Closed walks for free fermions on an infinite decorated chain of three sites per cell

Each site has one fermion mode, and the number of particles is free. H is the sum of h over all shifts of the site numbers by multiples of 3. Enclose the ground-state energy per cell, e₀, for
  (a) h = (−c₁†c₂ − 2c₁†c₅ − 2c₂†c₃ + c₂†c₅ − c₂†c₆ − 2c₃†c₆ + h.c.) + 2c₁†c₁ + c₂†c₂ + c₃†c₃
  (b) h = (−2c₁†c₂ − 2c₁†c₅ − c₂†c₃ − c₂†c₅ − c₂†c₆ − 2c₃†c₆ + h.c.) − c₁†c₁ + c₂†c₂ + c₃†c₃
  (c) h = (−2c₁†c₂ + c₁†c₅ − c₂†c₃ − c₂†c₅ + c₂†c₆ + c₃†c₆ + h.c.) − c₁†c₁ − c₂†c₂ + c₃†c₃

Bounds, including intermediate ones, are rounded outwards (lower ones down, upper ones up). Percentages come from the rounded numbers as printed.

(a) Let T be the one-particle matrix, with traces per cell. Filling its negative levels gives e₀ = (tr T − S)/2, with S = tr |T|. S is bounded through the traces of powers of T, which are sums over closed walks. Here tr T = 4. Applied to each site's unit vector, T, T² and T³ give the nonzero amplitudes (with × marking repeats)
  site 1: {−2, −1, 2}, {−7, −5, −2, −1, 2 ×4, 5, 9}, {−46, −35, −17, −10, −2 ×3, −1, 2 ×2, 3 ×2, 15 ×2, 16, 37}
  site 2: {−2 ×2, −1 ×2, 1 ×3}, {−7, −5, −3, −2, −1, 1 ×3, 2, 6 ×2, 13}, {−46, −39, −35, −21, −17, −10, −7, −6, −5, −3, −2, −1, 1 ×2, 7 ×2, 30 ×2, 50}
  site 3: {−2 ×3, −1, 1}, {−3, −2 ×2, 1, 2 ×3, 4 ×2, 5, 14}, {−39 ×3, −21, −8 ×2, −7, −6, −5, −3, −2 ×2, 3 ×2, 6 ×2, 16, 28}
Their squared norms add up to tr T² = 9 + 13 + 14 = 36, tr T⁴ = 201 + 336 + 283 = 820 and tr T⁶ = 5844 + 10216 + 6389 = 22449. By Hölder's inequality, √((tr T²)³/tr T⁴) ≤ S ≤ √(n tr T²) for n sites. That is √(36³/820) ≤ S ≤ √(3·36), or 7.5430 ≤ S ≤ 10.3924.

By the rows' sums of absolute values, every level has a size x between 0 and 9. Sum over the levels a polynomial that is nonnegative there, and whose only odd power is x:
  (x − 3)²(9 − x)(x + 15) = −x⁴ + 162x² − 864x + 1215, so S ≤ (−820 + 162·36 + 1215·3)/864 = 8657/864 ≤ 10.0197
  (x² − 7x + 10)²(x² + 14x + 59) = x⁶ − 68x⁴ + 2211x² − 6860x + 5900, so S ≤ (22449 − 68·820 + 2211·36 + 5900·3)/6860 ≤ 9.3273
Finally, e₀ = (4 − S)/2.

Hence −2.6637 ≤ e₀ ≤ −1.7715, a gap of 24% of the upper bound's depth below the spectrum's mean (at 2). A grid of wavevectors gives −2.480 (uncertified).

(b) Here tr T = 1. Applied to each site's unit vector, T, T² and T³ give the nonzero amplitudes
  site 1: {−2 ×2, −1}, {2 ×6, 4 ×3, 9}, {−34 ×2, −17, −12 ×2, −10 ×4, −8, −6 ×2, −4 ×2, −2 ×2}
  site 2: {−2 ×2, −1 ×4, 1}, {1 ×4, 2 ×4, 3 ×4, 13}, {−34 ×2, −23 ×4, −10 ×2, −9 ×2, −7 ×2, −3 ×3, −2 ×2, −1 ×2}
  site 3: {−2 ×2, −1 ×2, 1}, {−3 ×2, 1 ×2, 2 ×2, 3 ×2, 4 ×3, 11}, {−37 ×2, −23 ×2, −10 ×2, −8 ×3, −7 ×2, −6 ×2, −3 ×2, 7 ×2, 21}
So tr T² = 9 + 13 + 11 = 33, tr T⁴ = 153 + 225 + 215 = 593 and tr T⁶ = 3465 + 4925 + 4915 = 13305. By Hölder's inequality, √(33³/593) ≤ S ≤ √(3·33), or 7.7847 ≤ S ≤ 9.9499.

Now x ≤ 9:
  (x − 3)²(9 − x)(x + 15) = −x⁴ + 162x² − 864x + 1215, so S ≤ (−593 + 162·33 + 1215·3)/864 = 4199/432 ≤ 9.7200
  (x² − 7x + 11)²(x² + 14x + 60) = x⁶ − 65x⁴ + 2225x² − 7546x + 7260, so S ≤ (13305 − 65·593 + 2225·33 + 7260·3)/7546 = 9995/1078 ≤ 9.2718
Finally, e₀ = (1 − S)/2.

Hence −4.1359 ≤ e₀ ≤ −3.3923, a gap of 19% of the upper bound's depth below the spectrum's mean (at 1/2). A grid of wavevectors gives −4.006.

(c) Here tr T = −1. Applied to each site's unit vector, T, T² and T³ give the nonzero amplitudes
  site 1: {−2, −1, 1}, {−3, −2 ×2, −1, 1, 2 ×2, 3, 6}, {−24, −12, −2 ×3, −1, 1 ×4, 2 ×2, 3, 12}
  site 2: {−2, −1 ×4, 1 ×2}, {−1 ×3, 1 ×2, 2, 3, 10}, {−24, −14, −11 ×3, −2 ×3, −1 ×3, 1 ×3, 2 ×3, 11, 12}
  site 3: {−1, 1 ×4}, {−3, 1 ×5, 2, 5}, {−11, −2 ×2, −1 ×2, 1 ×3, 2 ×3, 3, 7 ×3, 11}
So tr T² = 6 + 10 + 5 = 21, tr T⁴ = 72 + 118 + 43 = 233 and tr T⁶ = 898 + 1430 + 423 = 2751. By Hölder's inequality, √(21³/233) ≤ S ≤ √(3·21), or 6.3045 ≤ S ≤ 7.9373.

Now x ≤ 8:
  (2x − 5)²(8 − x)(x + 13) = −4x⁴ + 491x² − 2205x + 2600, so S ≤ (−4·233 + 491·21 + 2600·3)/2205 ≤ 7.7910
  (x² − 5x + 5)²(x² + 10x + 30) = x⁶ − 35x⁴ + 575x² − 1250x + 750, so S ≤ (2751 − 35·233 + 575·21 + 750·3)/1250 = 7.1368
Finally, e₀ = (−1 − S)/2.

Hence −4.0684 ≤ e₀ ≤ −3.6522, a gap of 13% of the upper bound's depth below the spectrum's mean (at −1/2). A grid of wavevectors gives −3.896.